Nucleation of superconductivity at a surface in a stepped magnetic field

The linearized Ginzburg–Landau operator H = −∂²/∂x² + (−i∂/∂y − A(x))² acts in the continuum half-plane, with ∂ψ/∂x = ½ψ at x = 0. The field B = A′ is 0 for 0 < x < 0.5 and 1 for x > 0.5, and A(0) = 0. Enclose E, the bottom of the spectrum.

Bounds are rounded outwards (lower ones down, upper ones up), and the least values of G and the parabolas' minima are rounded down. Gaps come from the printed numbers.

Here A = 0 and x − 0.5 in turn. For ψ = e^(iky)f(x), the potential for f is (A − k)², with lowest level E(k).

From above, take f = 6 + x − x² on 0 < x < 3, and 0 elsewhere.
x | ∫f² | ∫f′² | ∫Af² | ∫A²f²
0 to 0.5 | 1141/60 | 1/6 | 0 | 0
0.5 to 3 | 625/12 | 125/6 | 15625/384 | 15625/336
The best k is ⟨A⟩ ≈ 0.5723, with energy 0.2954 + 0.6541 − 0.3275 + 0.2532 (the last from the boundary), so E ≤ 0.876.

At k = 0.6, for any continuous F, expanding ∫(f′ + Ff)² ≥ 0 bounds E(k) by the least of G = F′ − F² + (A − 0.6)².
x | F | G | least
0 to 0.25 | −0.5 + 0.6x | 0.71 + 0.6x − 0.36x² | 0.710
0.25 to 0.5 | −0.47 + 0.48x | 0.6191 + 0.4512x − 0.2304x² | 0.717
0.5 to 0.75 | −0.53 + 0.6x | 1.5291 − 1.564x + 0.64x² | 0.716
0.75 to 1 | −0.62 + 0.72x | 1.5456 − 1.3072x + 0.4816x² | 0.720
1 to 1.25 | −0.7 + 0.8x | 1.52 − 1.08x + 0.36x² | 0.732
1.25 to 1.5 | −0.7 + 0.8x | 1.52 − 1.08x + 0.36x² | 0.710
1.5 to 1.75 | −0.7 + 0.8x | 1.52 − 1.08x + 0.36x² | 0.710
1.75 to 2 | −0.7 + 0.8x | 1.52 − 1.08x + 0.36x² | 0.732
2 to 2.25 | −0.54 + 0.72x | 1.6384 − 1.4224x + 0.4816x² | 0.720
2.25 to 2.5 | −0.18 + 0.56x | 1.7376 − 1.9984x + 0.6864x² | 0.716
above 2.5 | −1.28 + x | 0.5716 + 0.36x | 1.471
The boundary term has the right sign, as F(0) = −0.5 ≥ −0.5, so E(0.6) ≥ 0.710, against an uncertified estimate of 0.780.

Outside −2.5 ≤ k ≤ 2.5, |A − k| ≥ 2.5 for 0 ≤ x ≤ 0.5. Any zero of A − k then has 2.5 magnetic lengths of uniform field on each side. Cut out with Neumann ends, that oscillator starts above 0.98|B|, and the potential is higher everywhere else, so E(k) ≥ 0.98. In between, E(k) − k² is a minimum of functions linear in k, so it's concave and lies above its chords. Fine step potentials bound E(k) at each node:
k | E(k) ≥ | parabola below E back to the last node (rounded) | its minimum
−2.5 | 8.291 | – | –
0.3 | 0.819 | k² − 0.4686k + 0.8696 | 0.814 at 0.23
0.52 | 0.781 | k² − 0.9927k + 1.0268 | 0.780 at 0.50
0.6 | 0.780 | k² − 1.1325k + 1.0995 | 0.778 at 0.566
0.7 | 0.786 | k² − 1.2400k + 1.1640 | 0.779 at 0.62
1 | 0.843 | k² − 1.5100k + 1.3530 | 0.782 at 0.76
1.7 | 0.975 | k² − 2.5114k + 2.3544 | 0.777 at 1.26
2.5 | 0.999 | k² − 4.1700k + 5.1740 | 0.826 at 2.09
The weakest stretch, 1 to 1.7, gives E ≥ 0.777.

Finite elements at k = 0.573 give E ≤ 0.779921. Adding nodes where the bound is weakest, with each E(k) bounded to five places:
nodes | weakest k | lower | gap/max abs(B) | seconds
2 | 0.73 | −2.2 | 3.0 | 0.4
4 | 0.31 | 0.37 | 0.41 | 0.7
7 | 0.52 | 0.7730 | 0.0069 | 1
11 | 0.58 | 0.77978 | 1.4e-4 | 2
12 | 0.57 | 0.779864 | 5.7e-5 | 2
With 12 nodes, the parabolas stay above the unrounded upper bound outside [0.56, 0.6], so any minimizing k lies there.

At k = 0.573, ⟨x⟩ ≈ 1.02, ⟨(A − k)²⟩ ≈ 0.308 and E″ ≈ 0.94, and the regions hold 0.2360 and 0.7640 of the state (uncertified). The band dips at least 0.220 below the bulk Landau level 1.